Certifying the spin gap of a C₈H₈ hydrocarbon with one square in the extended Hubbard model

The molecule is C₈H₈, with the SMILES C=CC1=C(C=C)C=C1. Its eight carbons, numbered in that order, have one π orbital each, and the eight bonds are 1–2–3–4–5–6, 7–8, 3–8 and 4–7. The Hamiltonian is H = −t Σ hᵢⱼ + U Σ nᵢ↑nᵢ↓ + V Σ (nᵢ − 1)(nⱼ − 1), where hᵢⱼ = Σσ (c†ᵢσ cⱼσ + h.c.) hops along a bond. Here t = 1, U = 4 and V = 1 on the bonds, so energies are in units of t.

For eight π electrons in this finite lattice model, E(S) is the lowest energy with total spin S. Which spin lies lowest, and by how much?

Bounds are rounded outwards (lower ones down, upper ones up). Gaps and percentages come from the rounded numbers.

The Hückel levels are ±2.303, ±1.303, ±1 and 0 (twice), so eight free electrons leave an open shell, with two in the two orbitals at 0. That level is spanned by |1⟩ − |3⟩ + |7⟩ and |4⟩ − |6⟩ − |8⟩, which share no atom. Atoms 1, 3, 5 and 7 form one sublattice, against four in the other, so Ovchinnikov's rule suggests S = 0. The table has the first four of the five possible spins.

S | multiplets | free electrons | E(S) ≤ (numerical eigenvector)
0 | 1,764 | −9.21 | −5.102
1 | 2,352 | −9.21 | −4.906
2 | 720 | −7.21 | −3.821
3 | 63 | −4.61 | −2.475

The trial states suggest Δ = E(1) − E(0) ≈ 0.196, but a positive lower bound on Δ needs a lower bound on E(1) above −5.102. We minimize ⟨H⟩ over moments for which ⟨A†B⟩ is a positive semidefinite matrix, and verify the dual solution in interval arithmetic. The sector enters as ⟨A†Z⟩ = 0 for Z = Σnᵢ − 8 and the total Sᶻ − S and S⁺, which annihilate a multiplet's top state. Moments are averaged over particle–hole conjugation and the symmetry (1↔6, 2↔5, 3↔4, 7↔8). Rung 0 draws A and B from 1, cᵢσ, nᵢ, nᵢ↑nᵢ↓, cᵢ↑cᵢ↓ and the spins Sᵢ, and each later rung adds a family, all together with adjoints, spin-rotated images and i ↔ j.

rung | added | moments | seconds | E(0) ≥ | E(1) ≥ | Δ ≥ | Δ ≤
0 | – | 78 and 132 | 0.1 | −9.212 | −9.212 | −4.110 | 4.306
1 | nᵢ↓cᵢ↑ on the 8 atoms | 100 and 176 | 0.2 | −6.824 | −6.508 | −1.406 | 1.918
2 | c†c and cc on all 28 pairs (the D, Q and G conditions) | 388 and 938 | 4.0 | −5.301 | −5.056 | 0.046 | 0.395
3 | Sᶻᵢcⱼ↑ + S⁻ᵢcⱼ↓ on the 8 bonds | 443 and 1040 | 4.5 | −5.265 | −5.044 | 0.058 | 0.359
4 | nᵢcⱼ↑ on the 8 bonds | 534 and 1223 | 6.4 | −5.230 | −5.018 | 0.084 | 0.324
5 | c†ⱼ↓cᵢ↑cᵢ↓ on the 8 bonds | 661 and 1477 | 8.1 | −5.209 | −5.005 | 0.097 | 0.303
6 | Sᶻᵢcₖ↑ + S⁻ᵢcₖ↓ on the 8 pairs i, k two bonds apart | 811 and 1814 | 12 | −5.192 | −4.989 | 0.113 | 0.286

Rung 2 is the first to prove Δ > 0, and the last bracket is 88% as wide as the expected gap. For the other spins, rung 2 without the condition on S⁺ gives E(S) ≥ −3.917 for all S ≥ 2. So the ground state is a singlet, as the sublattice count suggested, and these bounds put every other spin at least 0.113 higher. Here the sectors are small enough for verified Cholesky factorizations of H − E. With the numerical eigenvectors they give −5.1028 ≤ E(0) ≤ −5.1027 and −4.9070 ≤ E(1) ≤ −4.9069, so 0.1957 ≤ Δ ≤ 0.1959. The differences of each rung's two lower bounds, 0.316, 0.245, 0.221, 0.212, 0.204 and 0.203 from rung 1 on, are only estimates. At rung 6, a rotation-invariant mixture with only ⟨S²⟩ ≥ 2 has 811 moments and gives E(1) ≥ −5.114, a loss of 0.125. Keeping Sᶻ = 1 but dropping the condition on S⁺ gives −4.990, a loss of 0.001.

Some uncertified moments at rung 6, beside the symmetry-averaged trial states', are:

moment | S = 0, optimum | S = 0, trial | S = 1, optimum | S = 1, trial
⟨Sᶻ₁⟩ | 0.000 | 0.000 | 0.228 | 0.230
⟨Sᶻ₂⟩ | 0.000 | 0.000 | −0.061 | −0.077
⟨Sᶻ₃⟩ | 0.000 | 0.000 | 0.178 | 0.196
⟨Sᶻ₇⟩ | 0.000 | 0.000 | 0.154 | 0.151
⟨h₁₂⟩ | 1.336 | 1.390 | 1.238 | 1.270
⟨h₂₃⟩ | 0.891 | 0.835 | 0.979 | 0.963
⟨h₃₄⟩ | 0.725 | 0.729 | 0.640 | 0.619
⟨h₃₈⟩ | 0.812 | 0.806 | 0.792 | 0.781
⟨h₇₈⟩ | 0.973 | 0.970 | 1.038 | 1.079
electrons per orbital at −1.303 | 1.815 | 1.815 | 1.813 | 1.815
electrons per orbital at −1.000 | 1.764 | 1.758 | 1.736 | 1.749
electrons per orbital at 0.000 | 1.000 | 1.000 | 1.000 | 1.000
electrons per orbital at 1.000 | 0.236 | 0.242 | 0.264 | 0.251

For other values of V the first rungs give these lower bounds on Δ.

V | E(0) ≤ | E(1) ≤ | difference | rung 1 | rung 2 | rung 3 | rung 4 | rung 5 | rung 6
0 | −4.393 | −4.193 | 0.200 | −0.361 | 0.019 | 0.067 | 0.083 | 0.099 | 0.121
0.5 | −4.724 | −4.524 | 0.200 | −0.802 | 0.038 | 0.065 | 0.090 | 0.106 | 0.123
2 | −6.185 | −5.909 | 0.276 | −3.376 | 0.034 | 0.034 | 0.051 | 0.064 | 0.077
4 | −17.973 | −13.675 | 4.298 | −2.014 | 3.346 | 3.346 | 3.545 | 3.615 | 3.642